A strict-correlation bound on the ground state of seven electrons hopping on 8 sites of a triangular lattice

A finite lattice model has seven spin-½ electrons, at most two per site. Along two unit vectors at 60°, the sites are A (2,0), B (1,1), C (2,1), D (0,2), E (1,2), F (2,2), G (3,2), H (0,3):

    A
   B C
  D E F G
   H

The Coulomb pair energy 100/r is rounded to w = 100, 58, 50, 38, 33 at squared distances r² = 1, 3, 4, 7, 9. A pair on one site has w = 150. An attraction −w to C (−150 on the site itself) gives the rounded site energies v = A −100, B −100, C −150, D −58, E −100, F −100, G −58, H −50. With n_i counting the particles on site i, the Hamiltonian is Ĥ = T + Σ v_i n_i + W, where W is the total repulsion and T hops with amplitude −t = −50 along the bonds AB, AC, BC, BD, BE, CE, CF, DE, DH, EF, EH, FG. E₀ is its lowest eigenvalue.

Bounds are rounded outwards (lower ones down, upper ones up). Gaps come from the printed numbers.

The pair energies are
    A   B   C   D   E   F   G   H
A 150 100 100  50  58  50  38  38
B     150 100 100 100  58  38  58
C         150  58 100 100  58  50
D             150 100  50  33 100
E                 150 100  50 100
F                     150 100  58
G                         150  38
H                             150

Upper bounds. Without hopping, the best configuration (list of occupied sites) is AACDGGH, with repulsion 1294 and site energy −574, so E₀ ≤ 720. A trial vector from diagonalizing 3920 states of least |S_z| gives E₀ ≤ 279.46, with ⟨n⟩ = A 1.32, B 0.47, C 0.83, D 0.77, E 0.50, F 0.75, G 1.46, H 0.91 (rounding makes them total 7.01). Gaps are relative to the 440.54 that hopping gains.

Lower bounds. For any potential u, Ĥ = (T + Σ (v_i + u_i) n_i) + (W − Σ u_i n_i). The first part describes free fermions, and is at least the sum of its lowest filled levels, which are rounded down here. The second is classical, and is at least its minimum over the 1016 configurations.
1. Take u = 0. The filled levels sum to −2·280.45 − 2·151.75 − 2·144.20 − 76.29 = −1229.09. The classical minimum is 1272, at AADGGHH. So E₀ ≥ 42.91 (gap 54%).
2. Take u = −v, which leaves bare hopping. The filled levels sum to −2·173.45 − 2·66.50 − 2·53.31 + 11.26 = −575.26. The classical minimum is 1294 − 574 = 720, at AACDGGH. So E₀ ≥ 144.74 (gap 31%).
3. Take the mean field of the trial occupations, Σ_{j≠i} w_ij ⟨n_j⟩ + 75⟨n_i⟩, rounded and shifted: u = (38, 143, 155, 60, 174, 134, 0, 27). The filled levels sum to −2·156.40 − 2·83.94 − 2·80.87 − 10.52 = −652.94. The classical minimum is 1375 − 557 = 818, at ABCDFGH. So E₀ ≥ 165.06 (gap 26%).
4. Maximize over u, which is Kohn–Sham theory with the strictly correlated functional, and round: u = (47, 76, 129, 16, 130, 113, 22, 0). The filled levels sum to −2·189.68 − 2·104.41 − 2·74.08 − 16.26 = −752.60. The classical minimum is 1347 − 375 = 972, at AADEFGH (tied with ABCDFGH, ABCEGGH, ACDEFGH and ACDEGGH). So E₀ ≥ 219.40 (gap 14%).

Before u is rounded, mixtures of the free ground states and of the classical minima share one density, A 1.23, B 0.65, C 0.77, D 0.85, E 0.50, F 0.75, G 1.25, H 1.00 (uncertified). The determinant of the filled levels is itself a trial state, with energy at most 294.8. The gap of 60.06 has two sources: the trial vector lies 10.10 above step 4's sum of levels and 49.96 above its classical minimum. Eight of the vector's likeliest configurations are
configuration | repulsion W | Σu | W − Σu above its minimum | probability
AACDFGH | 1347 | 374 | 1 | 0.035
ABCDFGH | 1375 | 403 | 0 | 0.032
ABCDGGH | 1314 | 312 | 30 | 0.028
AACDGGH | 1294 | 283 | 39 | 0.026
ACCDGGH | 1354 | 365 | 17 | 0.025
ACCDFGH | 1437 | 456 | 9 | 0.019
ACDEGGH | 1338 | 366 | 0 | 0.019
ACDFGGH | 1338 | 349 | 17 | 0.017

Changing the hopping, with u optimized anew and each gap relative to that hopping's gain:
t | E₀ ≥, with u = 0 | E₀ ≥, best u | E₀ ≤ | gap
2 | 463.7 | 712.66 | 717.63 | 210%
5 | 449.2 | 691.50 | 706.27 | 108%
20 | 343.7 | 543.79 | 587.72 | 33%
50 | 42.9 | 219.40 | 279.46 | 14%
200 | −1658.1 | −1483.40 | −1408.47 | 3.5%